Which solvable potential comes closest to a hollow exponential well in two dimensions?

In the continuum in two dimensions, H = −∇² + V(r) (ħ = 1, mass ½), with V(r) = −30r e^(−r). With n radial nodes, bound the levels (n = 0, m = 0), (n = 0, |m| = 2), (n = 1, |m| = 1) and (n = 2, m = 0) by pointwise comparison with solvable potentials. Errors, in brackets, are relative to the binding energy.

Bounds are rounded outwards (lower ones down, upper ones up). Errors and the gap come from the printed numbers.

Let U be V plus the centrifugal term. If U − W ≥ c everywhere, min–max puts each level above c plus W's level, and U − W ≤ c puts it below. Each c is proved in interval arithmetic, for rounded parameters. Only some of the forms tried are listed. On each side the last is the best, leaving aside any that barely improves on a simpler one. Errors are measured from the middle of the node count's interval.

For n = 0, m = 0, U = −30r e^(−r) − 0.25/r², and a validated node count gives −9.123 < E < −9.122.
- The Coulomb form, W = s(s − 1)/r² − b/r, has the level −b²/(2n + 2s)². With s = 0.5 and b = 0.483: W = −0.25/r² − 0.483/r and U − W ≥ −10.564, tightest at r ≈ 1.0. Adding −(0.483/1)² ≈ −0.233 gives E ≥ −10.80 (18%).
- The Pöschl–Teller form, W = α²s(s − 1)/sinh²(αr) − α²b(b + 1) sech²(αr), has the level −α²(b − s − 2n)² if b > s + 2n. With α = 0.23, s = 0.5 and b = 14.3: W = −0.013225/sinh²(0.23r) − 11.573991 sech²(0.23r) and U − W ≥ −0.13, tightest at r ≈ 1.1 and 30. Adding −(0.23·13.8)² ≈ −10.074 gives E ≥ −10.21 (12%).
- From below, the search found no gain from moving s away from 0.5 in the Coulomb form.
- Kratzer, with s = 4.91 and b = 35.9: W = 19.1981/r² − 35.9/r and U − W ≤ 5.589, tightest at r ≈ 1.1 and 4.0. Adding −(35.9/9.82)² ≈ −13.365 gives E ≤ −7.77 (15%).
- The pseudoharmonic form, W = s(s − 1)/r² + b²r², has the level b(4n + 2s + 1). With s = 1.56 and b = 1.12: W = 0.8736/r² + 1.2544r² and U − W ≤ −13.33, tightest at r ≈ 0.74 and 1.7. Adding 1.12·4.12 ≈ 4.614 gives E ≤ −8.71 (4.5%).
The gap is 16%. This is how far the two best curves lie from U:
r | 0.28 | 0.66 | 1.1 | 1.7 | 2.3
probability inside r | 2% | 15% | 47% | 86% | 98%
Pöschl–Teller, below | 5.30 | 1.20 | 0.005 | 0.78 | 2.06
pseudoharmonic, above | 7.45 | 0.03 | 0.10 | 0.0009 | 0.44

For n = 0, |m| = 2, U = −30r e^(−r) + 3.75/r², and a validated node count gives −6.2090 < E < −6.2089.
- Coulomb, with s = 2.5 and b = 8.13: W = 3.75/r² − 8.13/r and U − W ≥ −4.626, tightest at r ≈ 1.5. Adding −(8.13/5)² ≈ −2.644 gives E ≥ −7.27 (17%).
- Pöschl–Teller, with α = 0.37, s = 2.5 and b = 9.36: W = 0.513375/sinh²(0.37r) − 13.27513824 sech²(0.37r) and U − W ≥ −0.009, tightest at r ≈ 1.7 and ∞. Adding −(0.37·6.86)² ≈ −6.442 gives E ≥ −6.46 (4.0%).
- The Morse form, W = α²b²(e^(−2α(r − s)) − 2e^(−α(r − s))), has the level −α²(b − n − ½)² if b > n + ½, on the whole line, which only lowers it. With α = 0.89, s = 1.38 and b = 3.01: W = 7.17650521[e^(−1.78(r − 1.38)) − 2e^(−0.89(r − 1.38))] and U − W ≥ −1.2969, tightest at r ≈ 2.0. Adding −(0.89·2.51)² ≈ −4.9903 gives E ≥ −6.288 (1.3%).
- Pseudoharmonic, with s = 2.75 and b = 1.1: W = 4.8125/r² + 1.21r² and U − W ≤ −13.174, tightest at r ≈ 0.70 and 1.8. Adding 1.1·6.5 ≈ 7.150 gives E ≤ −6.02 (3.0%).
- Pöschl–Teller, with α = 0.38, s = 2.95 and b = 9.94: W = 0.830661/sinh²(0.38r) − 15.70257584 sech²(0.38r) and U − W ≤ 0.8784, tightest at r ≈ 1.1 and 2.2. Adding −(0.38·6.99)² ≈ −7.055398 gives E ≤ −6.176 (0.53%).

For n = 1, |m| = 1, U = −30r e^(−r) + 0.75/r², and a validated node count gives −4.163 < E < −4.162.
- Pöschl–Teller, with α = 0.38, s = 1.5 and b = 9.27: W = 0.1083/sinh²(0.38r) − 13.74729876 sech²(0.38r) and U − W ≥ 0, tightest at r ≈ 1.8 and ∞. Adding −(0.38·5.77)² ≈ −4.807 gives E ≥ −4.81 (16%).
- Morse, with α = 0.79, s = 1.12 and b = 4.01: W = 10.03559041[e^(−1.58(r − 1.12)) − 2e^(−0.79(r − 1.12))] and U − W ≥ −0.43, tightest at r ≈ 0.72 and 2.3. Adding −(0.79·2.51)² ≈ −3.932 gives E ≥ −4.37 (5.0%).
- Pseudoharmonic, with s = 1.76 and b = 0.936: W = 1.3376/r² + 0.876096r² and U − W ≤ −11.662, tightest at r ≈ 0.48 and 2.3. Adding 0.936·8.52 ≈ 7.975 gives E ≤ −3.68 (12%).
- Pöschl–Teller, with α = 0.37, s = 2.08 and b = 9.98: W = 0.30753216/sinh²(0.37r) − 15.00155676 sech²(0.37r) and U − W ≤ 0.747, tightest at r ≈ 0.83 and 2.7. Adding −(0.37·5.9)² ≈ −4.765 gives E ≤ −4.01 (3.7%).

For n = 2, m = 0, U = −30r e^(−r) − 0.25/r², and a validated node count gives −2.389 < E < −2.388.
- Pöschl–Teller, with α = 0.39, s = 0.5 and b = 9.16: W = −0.038025/sinh²(0.39r) − 14.15527776 sech²(0.39r) and U − W ≥ −0.012, tightest at r ≈ 2.1. Adding −(0.39·4.66)² ≈ −3.303 gives E ≥ −3.32 (39%).
- Kratzer, with s = 4.54 and b = 32.2: W = 16.0716/r² − 32.2/r and U − W ≤ 4.856, tightest at r ≈ 1.0 and 4.3. Adding −(32.2/13.08)² ≈ −6.060 gives E ≤ −1.20 (50%).
- Pseudoharmonic, with s = 0.97 and b = 0.719: W = −0.0291/r² + 0.516961r² and U − W ≤ −9.156, tightest at r ≈ 0.30 and 3.0. Adding 0.719·10.94 ≈ 7.866 gives E ≤ −1.29 (46%).
- Pöschl–Teller, with α = 0.36, s = 1.5 and b = 9.84: W = 0.0972/sinh²(0.36r) − 13.82386176 sech²(0.36r) and U − W ≤ 0.585, tightest at r ≈ 0.63 and 3.4. Adding −(0.36·4.34)² ≈ −2.441 gives E ≤ −1.85 (23%).

By these comparisons, the step from (n = 0, |m| = 2) up to (n = 1, |m| = 1) is between 1.80 and 2.28, which proves their order.